When does the finite-range well r⁶(1 − r) first bind in four dimensions, ℓ = 0? Pointwise and averaged bounds

Take H = −∇² − g v(r) (ħ = 1, mass ½) in the continuum in four dimensions, with v(r) = r⁶(1 − r) for r < 1 and v = 0 beyond. Bound states with ℓ = 0 appear at g = g₁, g₂, …. Write the radial function at zero energy as f, and bound g₁ by iterating from f₀ = 1 − 2r/3. Compare the start 1 − r²/2, and the case of ℓ = 1.

Bounds are rounded outwards (lower ones down, upper ones up), and Temple's parameter ρ is rounded down. Errors and gaps come from the printed numbers.

Let h = Gf be the bounded solution of −h″ − 3h′/r = v f on r ≤ 1 with h′(1) = −2h(1), which joins on to the radial function 1/r² outside. G has a positive kernel and eigenvalues 1/gⱼ, so g₁ lies between the extremes of f/Gf for any positive f (Collatz–Wielandt). Put fₙ₊₁ = Gfₙ.

v f₀ = r⁶ − 5r⁷/3 + 2r⁸/3
f₁ = 7/2160 − r⁸/80 + 5r⁹/297 − r¹⁰/180
f₀/f₁ has an interior minimum just above 163.5 at r ≈ 0.89, and has its maximum 1/(7/2160) = 2160/7 ≈ 308.57 at r = 0.
v f₁ = 7r⁶/2160 − 7r⁷/2160 − r¹⁴/80 + 697r¹⁵/23760 − 133r¹⁶/5940 + r¹⁷/180
f₂ = 2459/130014720 − 7r⁸/172800 + 7r⁹/213840 + r¹⁶/23040 − 41r¹⁷/451440 + 133r¹⁸/2138400 − r¹⁹/71820
f₁/f₂ has its minimum (1/495)/(379/31600800) = 63840/379 ≈ 168.44 at r = 1, and has its maximum (7/2160)/(2459/130014720) = 421344/2459 ≈ 171.35 at r = 0. Then f₃ is found in the same way, but not written out.

G is symmetric, so aᵢ₊ⱼ = ∫₀¹ r³ v fᵢ fⱼ dr depends only on i + j, and each aₖ/aₖ₊₁ is a Rayleigh quotient above g₁.
a₀ = 1/10 − 7/33 + 4/27 − 4/117 = 71/38610 ≈ 0.001838902
a₁ = 257/23700600 ≈ 0.00001084361, a₀/a₁ = 566580/3341 ≈ 169.5840
a₂ ≈ 6.412086×10⁻⁸, a₁/a₂ ≈ 169.1120
a₃ ≈ 3.792355×10⁻¹⁰, a₂/a₃ ≈ 169.0793
a₄ ≈ 2.242980×10⁻¹², a₃/a₄ ≈ 169.0766

Temple's inequality needs a number ρ ≤ g₂. Here Tr G = ∫₀¹ r v dr/2 = 1/144 ≈ 0.0069444, so g₁ ≤ a₁/a₂ ≤ 169.2 gives g₂ ≥ 1/(1/144 − 1/169.2) ≥ 966. With ρ = 966, g₁ ≥ (ρaₖ₊₁ − aₖ)/(ρaₖ₊₂ − aₖ₊₁) if the numerator is positive, and k = 0 gives about 0.00863602/0.0000510971. The row for fₙ gives the extremes of fₙ₋₁/fₙ, and then Temple's lower and Rayleigh's upper bound from the unrounded moments up to a₂ₙ, each pair with its relative gap.

iterate | least ratio | greatest | gap/g₁ | Temple | Rayleigh | gap/g₁
f₁ | 163.5 | 309 | 86% | 169.011 | 169.113 | 0.060%
f₂ | 168.44 | 171.4 | 1.8% | 169.07608 | 169.07665 | 0.00034%
f₃ | 169.014 | 169.23 | 0.13% | 169.0764026 | 169.0764066 | 2.4×10⁻⁶%

A validated node count gives 169.0764048 < g₁ < 169.0764049, and g₂ ≈ 1984. Measured from the middle of that interval, the last step divided the least ratio's error by 10 and Rayleigh's by 140. Knowing g₂ ≥ 1983 would raise Temple's bound at f₂ to 169.0763990, and cut its error from 0.00019% to 3.5×10⁻⁶%.

Starting instead from f₀ = 1 − r²/2:
v f₀ = r⁶ − r⁷ − r⁸/2 + r⁹/2
f₁ = 37/7920 − r⁸/80 + r⁹/99 + r¹⁰/240 − r¹¹/286
f₀/f₁ has an interior minimum just above 166.3 at r ≈ 0.84, and has its maximum 1/(37/7920) = 7920/37 ≈ 214.05 at r = 0. Then f₂ is found in the same way, but not written out.
a₀ = 1/10 − 1/11 − 1/12 + 1/13 + 1/56 − 1/60 = 31/8008 ≈ 0.003871129
a₁ ≈ 0.000022880034, a₀/a₁ = 134115300/792679 ≈ 169.1924
a₂ ≈ 1.3531816×10⁻⁷, a₁/a₂ ≈ 169.0832
So a₁/a₂ gives g₁ ≤ 169.0833, an error of 0.0041% instead of 0.022%, and f₁/f₂ lies between 168.86 and 170.2, a gap of 0.79% instead of 1.8%.

For ℓ = 1, the radial function is r f, −h″ − 5h′/r = v f with h′(1) = −4h(1), and aᵢ₊ⱼ = ∫₀¹ r⁵ v fᵢ fⱼ dr. From f₀ = 1 − 4r/5:
v f₀ = r⁶ − 9r⁷/5 + 4r⁸/5
f₁ = 1/800 − r⁸/96 + r⁹/65 − r¹⁰/175
f₀/f₁ has an interior minimum just above 376 at r ≈ 0.83, and has its maximum 1/(1/800) = 800 at r = 0.
v f₁ = r⁶/800 − r⁷/800 − r¹⁴/96 + 161r¹⁵/6240 − 48r¹⁶/2275 + r¹⁷/175
f₂ = 1711/541771776 − r⁸/76800 + r⁹/93600 + r¹⁶/30720 − 23r¹⁷/318240 + 4r¹⁸/75075 − r¹⁹/76475
f₁/f₂ has an interior minimum just above 385.8 at r ≈ 0.88, and has its maximum (1/800)/(1711/541771776) = 16930368/42775 ≈ 395.80 at r = 0.
a₀ = 1/12 − 1/5 + 4/25 − 16/375 = 1/1500 ≈ 0.0006666667
a₁ = 19/11051040 ≈ 1.719295×10⁻⁶, a₀/a₁ = 184184/475 ≈ 387.7558
a₂ ≈ 4.4422393×10⁻⁹, a₁/a₂ ≈ 387.0334
a₃ ≈ 1.1479620×10⁻¹¹, a₂/a₃ ≈ 386.9675
a₄ ≈ 2.9666189×10⁻¹⁴, a₃/a₄ ≈ 386.9597
Tr G = 1/288 ≈ 0.00347222 and g₁ ≤ a₁/a₂ ≤ 387.1 allow ρ = 1124. Temple's quotient at f₂ is about (8.4608531×10⁻⁹)/(2.1865177×10⁻¹¹), so the moments give 386.9556 ≤ g₁ ≤ 386.9597, while f₁/f₂ lies between 385.8 and 395.9. These gaps are 0.0011% and 2.6% of the node count's g₁ ≈ 386.958.